A particle in a convex octagon

The vertices are A(1, 0), B(2, 0), C(5, 2), D(6, 3), E(5, 4), F(1, 4), G(0, 2) and H(0, 1). Bound the lowest eigenvalue λ of the continuum −∇² with hard walls.

Bounds are rounded outwards (lower ones down, upper ones up), and mean energies are rounded up. Gaps and errors come from the printed bounds.

Each side has a linear function d that vanishes on it, and a point's distance from it is d/|∇d|.

side | function | length | value at (2, 2) | length/distance
AB | d₁ = y | 1 | 2 | 1/2
BC | d₂ = 3y + 4 − 2x | √13 | 6 | 13/6
CD | d₃ = y + 3 − x | √2 | 3 | 2/3
DE | d₄ = 9 − x − y | √2 | 5 | 2/5
EF | d₅ = 4 − y | 4 | 2 | 2
FG | d₆ = 2x + 2 − y | √5 | 4 | 5/4
GH | d₇ = x | 1 | 2 | 1/2
HA | d₈ = x + y − 1 | √2 | 3 | 2/3

The area is S = 16.5, the perimeter P = 16.084, and the last column adds up to Q = 8.1500. As d₂ + 2d₅ + d₆ = 14, the inradius is R ≤ 14/(√13 + 2 + √5) ≤ 1.786. With j = 2.4048255… the first zero of J₀, the classical inequalities for convex regions give:

name | inequality | bound
Hersch | λ ≥ (π/2R)² | 0.7735
Makai | λ ≥ (πP/4S)² | 0.5861
Faber–Krahn | λ ≥ πj²/S | 1.101
Pólya–Szegő | λ ≤ j²Q/2S | 1.429
Pólya | λ ≤ (πP/2S)² | 2.345

Next, |∇ψ|² = (1/2)(∂xψ)² + (1/11)(∂xψ + 3∂yψ)² + (1/22)(3∂xψ − 2∂yψ)². The longest chords in these directions are (11/2)×(1, 0) (between D and (1/2, 3)), (4/3)×(1, 3) (between B and (10/3, 4)) and (7/6)×(3, −2) (between F and (9/2, 5/3)). On a chord t×v, the squared derivative along v costs at least π²/t², so λ ≥ π²(2/121 + 9/176 + 18/539) ≥ 0.9974.

Barta's bound is the infimum of −∇²φ/φ for a positive φ. With φ = d₁^0.4 d₂^0.6 d₃^0.4 d₄^0.4 d₅^0.7 d₆^0.6 d₇^0.4 d₈^0.3 that ratio is

0.24/d₁² + 3.12/d₂² + 0.48/d₃² + 0.48/d₄² + 0.21/d₅² + 1.2/d₆² + 0.24/d₇² + 0.42/d₈² − 1.44/(d₁d₂) − 0.32/(d₁d₃) + 0.32/(d₁d₄) + 0.56/(d₁d₅) + 0.48/(d₁d₆) − 0.24/(d₁d₈) − 2.4/(d₂d₃) + 0.48/(d₂d₄) + 2.52/(d₂d₅) + 5.04/(d₂d₆) + 0.96/(d₂d₇) − 0.36/(d₂d₈) + 0.56/(d₃d₅) + 1.44/(d₃d₆) + 0.32/(d₃d₇) − 0.56/(d₄d₅) + 0.48/(d₄d₆) + 0.32/(d₄d₇) + 0.48/(d₄d₈) − 0.84/(d₅d₆) + 0.42/(d₅d₈) − 0.96/(d₆d₇) − 0.36/(d₆d₈) − 0.24/(d₇d₈).

Exact Bernstein coefficients on 17 triangles show it to be at least 0.903. At (2.1, 2.1), where d = (2.1, 6.1, 3, 4.8, 1.9, 4.1, 2.1, 3.2), it is 0.9057. This bound is below Faber–Krahn's.

Crouzeix–Raviart elements prove λ₂ ≥ 2.51, so Temple's bound is mean − variance/(2.51 − mean). The trial states are d₁d₂d₃d₄d₅d₆d₇d₈ times a polynomial. The mean energy and variance below belong to the polynomial that is best for Temple, and Rayleigh's upper bound has its own.

degree | terms | mean | variance | Temple | Rayleigh | gap/Rayleigh | time
0 | 1 | 1.705 | 1.54 | no bound | 1.705 | – | 10 ms
1 | 3 | 1.546 | 1.121 | 0.383 | 1.494 | 74% | 10 ms
2 | 6 | 1.473 | 1.0434 | 0.466 | 1.395 | 67% | 20 ms
4 | 15 | 1.447 | 0.796 | 0.698 | 1.337 | 48% | 30 ms
6 | 28 | 1.421 | 0.564 | 0.903 | 1.321 | 32% | 40 ms
8 | 45 | 1.403 | 0.437 | 1.008 | 1.3146 | 23% | 70 ms

Lehmann–Goerisch with 1086 quintic finite-element functions gives 1.310801 ≤ λ ≤ 1.310804. Measured from the latter, Temple's error at degree 8 is about 80 times Rayleigh's. At C, with 168.7°, ψ grows as r^1.07, but these polynomials as r².